10 + 5 unequal charges on the sphere S³ with the logarithmic repulsion −ln r

15 classical particles lie on the unit sphere in ℝ⁴: 10 of kind A with charge q = 1 and 5 of kind B with charge q = 10. A pair at chord distance r has the energy qq′ times −ln r. Enclose the lowest total energy E₀.

Bounds are rounded outwards (lower ones down, upper ones up). Unless stated otherwise, gaps come from the printed bounds, and shares of the gap are rounded so that they add up.

With t = x·y = 1 − r²/2, two unit charges have f(t) = −½ ln(2 − 2t). The zonal polynomials of S³ are P₁ = t, P₂ = (4t² − 1)/3, P₃ = 2t³ − t, P₄ = (16t⁴ − 12t² + 1)/5, … By the addition theorem, Σ_ij z_i z_j P_k(t_ij) ≥ 0 for any weights z.

First take z = q. Then any h = Σ c_k P_k ≤ f with c₁, c₂, … ≥ 0 gives E₀ ≥ [3600c₀ − 510h(1)]/2, as Σq = 60 and Σq² = 510. That is the Delsarte–Yudin problem for M = 120/17 ≈ 7.059 equal particles. If their low multipoles vanished, a particle's partners would have Σ t^j = M⟨t^j⟩ − 1, with the uniform average ⟨t^j⟩, that is −1, 0.7647, −1, … The best h of degree m touches f at the nodes t of their Gauss or Radau rule, with weights w, and proves 255 Σ w f. The table uses the unrounded t and w.
m | t (w) | f(t) | lower bound
1 | −0.165 (6.06) | −0.4230 | −653.5
2 | −1 (0.75), −0.047 (5.31) | −0.6931, −0.3693 | −632.8

A single h touches f at the same t for all pairs, whatever their charges. Instead give pairs of the kinds a and b their own h_ab = c_ab + Σ G_k[a, b] P_k ≤ f. If the matrices G_k are positive semidefinite, each multipole term T_k = ½ Σ_ij q_i q_j G_k[a_i, a_j] P_k(t_ij) is nonnegative, and E is a constant plus Σ_pairs qq′(f − h_ab) + Σ T_k. A certificate of degree 4, checked in interval arithmetic, is
h_AA = −0.268368 + 0.63319 P₁ + 0.31462 P₂ + 0.19044 P₃ + 0.08423 P₄
h_AB = −0.288614 + 0.54731 P₁ + 0.17741 P₂ + 0.02965 P₃ − 0.0066 P₄
h_BB = −0.316014 + 0.47308 P₁ + 0.10004 P₂ + 0.00462 P₃ + 0.00052 P₄
The G_k pass an exact positivity test, with determinants 1.3×10⁻⁶, 2.8×10⁻⁷, 7.1×10⁻⁷, 2.4×10⁻⁷. The constant is qq′c_ab for each pair, less ½q² Σ_k G_k[a, a] for each particle:
E₀ ≥ 45 × (−0.268368) + 500 × (−0.288614) + 1000 × (−0.316014) − 5 × 1.22248 − 250 × 0.57826 = −623.07496.

Semidefinite programs give the best certificates. The middle columns are the dual optimum's nearest shell with at least 0.05 partners, as t (partners), and are uncertified.
degree | A around A | A around B | B around B | lower bound | seconds
1 | 0.112 (9) | −0.047 (10) | −0.236 (4) | −650.4 | 0.07
2 | 0.417 (9) | 0.156 (7.71) | −0.199 (3.9) | −627.42 | 0.1
4 | 0.705 (4.13) | 0.2 (7.61) | −0.2 (3.83) | −623.072 | 0.2
5 | 0.762 (3.13) | 0.216 (7.53) | −0.207 (3.84) | −622.56 | 0.2
9 | 0.778 (2.52) | 0.234 (7.51) | −0.218 (3.88) | −622.461 | 0.4
16 | 0.778 (2.52) | 0.234 (7.51) | −0.218 (3.88) | −622.461 | 0.7

The best of 800 numerical descents has its nearest pairs in these ranges (up to four in a row).
pairs | t (partners) | energy of all such pairs
A around A | 0.84 to 0.78 (0.8), 0.72 to 0.67 (0.6), 0.59 to 0.57 (0.8), 0.17 to 0.07 (1.6) | −12.1435
A around B | 0.37 to 0.22 (5.8), 0.16 to 0.11 (1.2), −0.2 (0.4), −0.32 (0.4) | −154.9420
B around B | −0.2 to −0.22 (3.6), −0.52 (0.4) | −454.4191
So −622.461 ≤ E₀ ≤ −621.504. Relative to the correlation energy (the 235.3 saved over random positions), the gap is 4.8% with a single h of degree 2, and with matrices 12% at degree 1, 2.5% at 2, 0.67% at 4, 0.45% at 5, 0.41% at 9 and 0.41% at 16.

From unrounded values, the last gap comes from T₅ (29%), f − h on AB pairs (24%), f − h on BB pairs (15%), T₆ (9%) and other terms, each no larger (23% in all). In the degree-16 certificate, the top eigenvectors of G₁, G₂, …, times the charges, weight a B 8.52, 5.52, 1.67, −1.07, −1.66, −0.69, 0.94 times as much as an A, against the charge ratio 10.